Ising chain, with J₁, J₃, K, L and h

An infinite chain has spins σ = ±1. The energy is the sum over i of w = J₁σᵢ₋₁σᵢ + J₃σᵢ₋₃σᵢ + Kσᵢ₋₃σᵢ₋₂σᵢ₋₁σᵢ + Lσᵢ₋₄σᵢ₋₃σᵢ₋₁σᵢ − hσᵢ. Bound the least energy per site, E₀, over all sequences, for (J₁, J₃, K, L, h) = (4, 8, 6, −2, 1), (2, −2, 3, 2, 10) and (3, 3, 2, 3, 3).

A sequence is a walk v → v′ on 16 states, the last four symbols, and w(x) is the cost of appending x. For any function u, u(v′) − u(v) telescopes, so E₀ ≥ min [w + u(v′) − u(v)] over all steps. Any cycle's mean cost is an upper bound, and the best u reaches the minimum mean cycle.

For (4, 8, 6, −2, 1), no step is cheaper than appending + to +−−−, so E₀ ≥ −4 − 8 − 6 − 2 − 1 = −21. Howard's policy iteration chooses one step p from each state, at first the cheapest. It keeps the best cycle, reroutes the states that miss it, and solves u(v) = w − (cycle mean) + u(v′) along p. The next round takes the steps of least w + u(v′). The table gives each round's p, after rerouting, and its u.

v | w(+) | w(−) | p₁ | u₁ | p₂ | u₂ | p₃ | u₃
++++ | 15 | −15 | − | 5 | − | −13/3 | − | −13/3
+++− | −1 | 1 | + | 12 | − | 0 | − | 0
++−+ | 3 | −3 | − | 5 | + | 7 | + | 7
++−− | 11 | −11 | − | −13 | − | −35/3 | − | −35/3
+−++ | −9 | 9 | + | 0 | + | −20/3 | + | −20/3
+−+− | −9 | 9 | + | 0 | + | 38/3 | − | 12
+−−+ | 3 | −3 | − | 9 | + | 3 | + | 3
+−−− | −21 | 21 | + | −10 | + | −34/3 | + | −34/3
−+++ | 19 | −19 | − | 1 | − | −25/3 | − | −25/3
−++− | −5 | 5 | + | 8 | − | 4 | − | 4
−+−+ | 7 | −7 | − | 1 | + | 11 | + | 11
−+−− | 7 | −7 | − | −9 | − | −23/3 | − | −23/3
−−++ | −13 | 13 | + | −4 | + | −32/3 | + | −32/3
−−+− | −5 | 5 | + | 4 | − | 8 | − | 8
−−−+ | −1 | 1 | + | 3 | + | −1 | + | −1
−−−− | −17 | 17 | + | −6 | + | −22/3 | + | −22/3

Gaps are relative to the full range of the energy per site, from the minimum to the maximum mean cycle, 83/3.
Round 1: repeating (+−) gives E₀ ≤ −8. The worst step, +++− → ++−−, gives E₀ ≥ 1 − 13 − 12 = −24, a gap of 58%.
Round 2: repeating (−−+++−) gives E₀ ≤ −32/3. The worst step, +−+− → −+−−, gives E₀ ≥ 9 − 23/3 − 38/3 = −34/3, a gap of 2.4%.
Round 3: repeating (−−+++−) gives E₀ ≤ −32/3. Take u = u₃. Then no excess Δ = w + u(v′) − u(v) + 32/3 is negative:

v | u | Δ(+) | Δ(−)
++++ | −13/3 | 77/3 | 0
+++− | 0 | 50/3 | 0
++−+ | 7 | 0 | 38/3
++−− | −35/3 | 109/3 | 0
+−++ | −20/3 | 0 | 91/3
+−+− | 12 | 2/3 | 0
+−−+ | 3 | 0 | 38/3
+−−− | −34/3 | 0 | 107/3
−+++ | −25/3 | 101/3 | 0
−++− | 4 | 26/3 | 0
−+−+ | 11 | 0 | 14/3
−+−− | −23/3 | 85/3 | 0
−−++ | −32/3 | 0 | 115/3
−−+− | 8 | 26/3 | 0
−−−+ | −1 | 0 | 62/3
−−−− | −22/3 | 0 | 83/3

Δ vanishes along +−−− → −−−+ → −−++ → −+++ → +++− → ++−− → +−−−, which repeats (+++−−−), so E₀ = (J₁ − 3J₃ − K + 3L)/3 = −32/3. No other cycle ties. A cheapest fault, …(+++−−−) +++−+++−−− (+++−−−)…, pays 50/3 on +++− → ++−+. Now vary L alone. As E₀ is concave, certificates at the crossings and limits (not shown) prove the whole table.

a ground state | E₀ | range
(+++−−−) | (3L − 26)/3 | L ≤ 5/3
(+++−+−−−+−) | (−30 − 3L)/5 | 5/3 ≤ L ≤ 115/12
(++++−+−−−+−) | (−43 − 9L)/11 | 115/12 ≤ L ≤ 21/2
(++++−+−−−−+−) | −2 − L | L ≥ 21/2

For (2, −2, 3, 2, 10), no step is cheaper than appending + to +++−, so E₀ ≥ −2 − 2 − 3 − 2 − 10 = −19.

v | w(+) | w(−) | p₁ | u₁ | p₂ | u₂ | p₃ | u₃
++++ | −5 | 5 | + | 0 | − | 13 | − | 0
+++− | −19 | 19 | + | −30 | + | 0 | + | −14
++−+ | −11 | 11 | + | −16 | + | 11 | + | −4
++−− | −13 | 13 | + | −14 | + | 14 | + | 2
+−++ | −11 | 11 | + | −10 | + | 14 | + | −2
+−+− | −5 | 5 | + | −20 | + | 10 | + | −4
+−−+ | −5 | 5 | + | −6 | − | 19 | − | 6
+−−− | −11 | 11 | + | −8 | + | 12 | + | 0
−+++ | −9 | 9 | + | −4 | − | 17 | + | 0
−++− | −15 | 15 | + | −26 | + | 4 | + | −10
−+−+ | −15 | 15 | + | −20 | + | 7 | + | −8
−+−− | −9 | 9 | + | −10 | + | 18 | + | 6
−−++ | −7 | 7 | + | −6 | − | 19 | + | 2
−−+− | −9 | 9 | + | −24 | + | 6 | + | −8
−−−+ | −1 | 1 | + | −2 | − | 15 | − | 2
−−−− | −15 | 15 | + | −12 | + | 8 | + | −4

Gaps are relative to the full range, 24.
Round 1: repeating (+) gives E₀ ≤ −5. The worst step, ++++ → +++−, gives E₀ ≥ 5 − 30 = −25, a gap of 83%.
Round 2: repeating (+++−) gives E₀ ≤ −8. The worst step, −+++ → ++++, gives E₀ ≥ −9 + 13 − 17 = −13, a gap of 21%.
Round 3: repeating (−++++) gives E₀ ≤ −9. Take u = u₃. Then no excess Δ = w + u(v′) − u(v) + 9 is negative:

v | u | Δ(+) | Δ(−)
++++ | 0 | 4 | 0
+++− | −14 | 0 | 44
++−+ | −4 | 0 | 20
++−− | 2 | 0 | 20
+−++ | −2 | 0 | 12
+−+− | −4 | 0 | 24
+−−+ | 6 | 0 | 0
+−−− | 0 | 0 | 16
−+++ | 0 | 0 | 4
−++− | −10 | 0 | 36
−+−+ | −8 | 0 | 28
−+−− | 6 | 0 | 12
−−++ | 2 | 0 | 4
−−+− | −8 | 0 | 32
−−−+ | 2 | 8 | 0
−−−− | −4 | 0 | 24

Δ vanishes along +++− → ++−+ → +−++ → −+++ → ++++ → +++−, which repeats (++++−), so E₀ = (J₁ + J₃ − 3K − 3L − 3h)/5 = −9. No other cycle ties. A cheapest fault, …(++++−) +++− (++++−)…, pays 4 on −+++ → +++−. Now vary L alone.

a ground state | E₀ | range
(+) | L − 7 | L ≤ −1
(+++−) | −8 | −1 ≤ L ≤ 1/3
(++++−) | (−39 − 3L)/5 | 1/3 ≤ L ≤ 17
(++++−+−−−−+−) | −1 − L | L ≥ 17

For (3, 3, 2, 3, 3), no step is cheaper than appending + to −−−−, so E₀ ≥ −3 − 3 − 2 − 3 − 3 = −14.

v | w(+) | w(−) | p₁ | u₁ | p₂ | u₂
++++ | 8 | −8 | − | −10/3 | − | −10/3
+++− | −8 | 8 | + | 0 | + | 0
++−+ | 4 | −4 | − | 10/3 | − | 10/3
++−− | −4 | 4 | + | 20/3 | − | 14/3
+−++ | −8 | 8 | + | −2/3 | + | −2/3
+−+− | −4 | 4 | + | 8/3 | + | 8/3
+−−+ | −4 | 4 | + | 6 | − | 16/3
+−−− | −8 | 8 | + | −4 | + | −4
−+++ | 2 | −2 | − | 8/3 | − | 8/3
−++− | −2 | 2 | + | 6 | + | 6
−+−+ | −2 | 2 | + | 2 | + | 2
−+−− | 2 | −2 | − | −4/3 | − | −4/3
−−++ | −2 | 2 | + | 16/3 | + | 16/3
−−+− | −10 | 10 | + | −10/3 | + | −10/3
−−−+ | 2 | −2 | − | −2/3 | − | −2/3
−−−− | −14 | 14 | + | −10 | + | −10

Gaps are relative to the full range, 56/3.
Round 1: repeating (+−+++−) gives E₀ ≤ −14/3. The worst step, ++−− → +−−−, gives E₀ ≥ 4 − 4 − 20/3 = −20/3, a gap of 11%.
Round 2: repeating (+−+++−) gives E₀ ≤ −14/3. Take u = u₂. Then no excess Δ = w + u(v′) − u(v) + 14/3 is negative:

v | u | Δ(+) | Δ(−)
++++ | −10/3 | 38/3 | 0
+++− | 0 | 0 | 52/3
++−+ | 10/3 | 14/3 | 0
++−− | 14/3 | 4/3 | 0
+−++ | −2/3 | 0 | 58/3
+−+− | 8/3 | 0 | 14/3
+−−+ | 16/3 | 2/3 | 0
+−−− | −4 | 0 | 20/3
−+++ | 8/3 | 2/3 | 0
−++− | 6 | 0 | 16/3
−+−+ | 2 | 0 | 22/3
−+−− | −4/3 | 40/3 | 0
−−++ | 16/3 | 0 | 22/3
−−+− | −10/3 | 0 | 50/3
−−−+ | −2/3 | 38/3 | 0
−−−− | −10 | 0 | 56/3

Δ vanishes along +−+− → −+−+ → +−++ → −+++ → +++− → ++−+ → +−+−, which repeats (+++−+−), so E₀ = (−J₁ − J₃ − K − L − h)/3 = −14/3. No other cycle ties. A cheapest fault, …(+++−+−) ++++−+− (+++−+−)…, pays 2/3 on −+++ → ++++. Now vary J₃ alone.

a ground state | E₀ | range
(++−) | (1 + 3J₃)/3 | J₃ ≤ −17/3
(++++−) | (J₃ − 21)/5 | −17/3 ≤ J₃ ≤ 1/6
(++++−+−) | (−29 − J₃)/7 | 1/6 ≤ J₃ ≤ 5/2
(+++−+−) | (−11 − J₃)/3 | 5/2 ≤ J₃ ≤ 17/2
(+−) | 2 − J₃ | J₃ ≥ 17/2